Stability against breakup of charges (+2, −1, −1, +1, −2) of masses (5, 5, 5, 1, 1)

Five point charges move in continuous three-dimensional space, with H = Σ pᵢ²/2mᵢ + Σᵢ<ⱼ qᵢqⱼ/rᵢⱼ and ħ = 1. Particles 1 to 5 have charges +2, −1, −1, +1, −2 and masses 5, 5, 5, 1, 1. E is the bottom of the spectrum, at zero total momentum, with identical particles symmetric in space. Labels such as 12 name groups of particles. Is there a bound state, and by how much?

All bounds are rounded outwards (lower ones down, upper ones up), with T rounded up. Percentages come from the printed numbers and, except the first trial function's, are rounded down.

By the HVZ theorem the continuum starts at the lowest breakup into two fragments. A trial energy proves binding only against lower bounds on those. A fragment with no attraction counts as 0, and a pair with attraction −g/r and ν = 1/mᵢ + 1/mⱼ has −g²/(2ν). Triples are bounded below by a verified local energy (Barta) or by their pairs, and quadruples by a splitting into triples. Upper bounds come from Gaussians or from their own breakups. Rounded outwards:
12, 13: g = 2, ν = 0.4, energy −5
15: g = 4, ν = 1.2, energy [−6.6667, −6.6666]
24, 34: g = 1, ν = 1.2, energy [−0.4167, −0.4166]
45: g = 2, ν = 2, energy −1
123: [−7.3667, −7.3549], at least 47% below its pair 12
124, 134: [−5.0065, −5.0000], not shown to be below its pair 12
125, 135: [−7.4840, −7.4618], at least 11% below its pair 15
145: [−6.6784, −6.6666], not shown to be below its pair 15
234: [−0.4525, −0.4507], at least 8.1% below its pair 24
245, 345: [−1.0023, −1.0000], not shown to be below its pair 45
1234: [−7.4260, −7.3549]
1235: [−8.4015, −7.4618]
1245, 1345: [−8.1005, −7.8715]
2345: [−1.0262, −1.0000]

The breakups, up to symmetry, are:
fragments | their charges | energy
123 + 45 | 0, −1 | [−8.3667, −8.3549]
125 + 34 | −1, 0 | [−7.9007, −7.8784]
1245 + 3 | 0, −1 | [−8.1005, −7.8715]
1235 + 4 | −2, +1 | [−8.4015, −7.4618]
1234 + 5 | +1, −2 | [−7.4260, −7.3549]
234 + 15 | −1, 0 | [−7.1192, −7.1173]
145 + 23 | +1, −2 | [−6.6784, −6.6666]
245 + 13 | −2, +1 | [−6.0023, −6.0000]
124 + 35 | +2, −3 | [−5.0065, −5.0000]
2345 + 1 | −3, +2 | [−1.0262, −1.0000]
235 + 14 | −4, +3 | 0
The threshold is in [−8.4015, −8.3549]. If the lowest breakup has oppositely charged fragments, their 1/r tail binds them. So it's enough to get below the breakups whose fragments aren't oppositely charged, which lie at or above −8.3667 (123 + 45).

A first trial function is exp(−Σ aᵢⱼrᵢⱼ²), with a₁₂ = a₁₃ = 4.8, a₁₅ = 0.021, a₂₄ = a₃₄ = 0.0050, a₄₅ = 0.28 and the rest zero. Its kinetic energy is (3/2)Σaν ≈ (3/2)(2 × 4.8 × 0.4 + 0.021 × 1.2 + 2 × 0.0050 × 1.2 + 0.28 × 2) ≈ 6.66. Each ⟨1/r⟩ is √(8/(πΩ)), where Ω is the pair's resistance in a network of conductances aᵢⱼ: Ω₁₂ = Ω₁₃ = 0.2082, Ω₁₄ = 33.87, Ω₁₅ = 32.63, Ω₂₃ = 0.4162, Ω₂₄ = Ω₃₄ = 34.01, Ω₂₅ = Ω₃₅ = 32.77, Ω₄₅ = 3.487. The potential energy is −4 × 3.497 + 2 × 0.2742 − 4 × 0.2794 + 2.474 − 2 × 0.2736 + 4 × 0.2788 − 2 × 0.8546 ≈ −13.22. The total, about −6.56, is 22% short of −8.4015.

Sums of such Gaussians, symmetrized and with every aᵢⱼ locally optimized as a random search adds terms, under a growing cap on their widths, give in ball arithmetic the upper bounds U. Margins are relative, and rounded down.
Gaussians | U | margin below −8.4015 | below −8.3549 (no proof) | seconds
1 | −7.34 | −12.7% | −12.2% | 0.07
4 | −8.20 | −2.40% | −1.86% | 0.3
12 | −8.33 | −0.852% | −0.299% | 1.0
35 | −8.3534 | −0.573% | −0.0180% | 2.3
100 | −8.3548 | −0.556% | −0.00120% | 6.3
300 | −8.3708 | −0.366% | 0.190% | 30

U first passes −8.3667 with 300 Gaussians, so the system is bound. But U doesn't get below −8.4015, so no least binding energy is proved. A separate splitting of H into triples gives E ≥ −10.275, so the binding energy is at most 1.93.

In the last trial state (⟨1/r⟩ is rounded so as to raise the energy, and ⟨r⟩ is uncertified):
pairs | qᵢqⱼ | ⟨1/r⟩ | ⟨r⟩ | ⟨r⟩ of the pair alone
12, 13 | −2 | 4.1422 | 0.391 | 0.300
14 | +2 | 0.58100 | 2.78 | –
15 | −4 | 0.83289 | 2.62 | 0.450
23 | +1 | 2.4816 | 0.547 | –
24, 34 | −1 | 0.58655 | 2.79 | 1.80
25, 35 | +2 | 0.67288 | 2.68 | –
45 | −2 | 1.0014 | 1.48 | 1.50
Its potential energy is thus V ≤ −16.741, and its kinetic energy is found to be T ≤ 16.585/m₁ + 9.0240/m₂ + 9.0240/m₃ + 0.55427/m₄ + 0.89014/m₅. For other masses the same state, best dilated, gives E ≤ −V²/(4T). That proves binding if it's below each breakup whose fragments don't have opposite charges, since a 1/r tail binds any that do. For a fragment of three or more, lighter particles keep the lower bound, and ones f times as heavy at worst multiply it by f. For example:
change | T | E ≤ | those breakups ≥ | verdict
m₁ × 0.97 | 8.4736 | −8.268 | −8.367 (123 + 45) | undecided
m₁ × 1.03 | 8.2744 | −8.467 | −8.588 (123 + 45) | undecided
m₂ × 0.97 | 8.4269 | −8.314 | −8.367 (123 + 45) | undecided
m₂ × 1.03 | 8.3185 | −8.422 | −8.588 (123 + 45) | undecided
m₄ × 0.97 | 8.3882 | −8.352 | −8.352 (123 + 45) | undecided
m₄ × 1.03 | 8.3549 | −8.386 | −8.382 (123 + 45) | bound
m₅ × 0.97 | 8.3986 | −8.342 | −8.352 (123 + 45) | undecided
m₅ × 1.03 | 8.3451 | −8.395 | −8.382 (123 + 45) | bound
m₂ and m₃ × 0.97 | 8.4827 | −8.259 | −8.367 (123 + 45) | undecided
m₂ and m₃ × 1.03 | 8.2659 | −8.476 | −8.588 (123 + 45) | undecided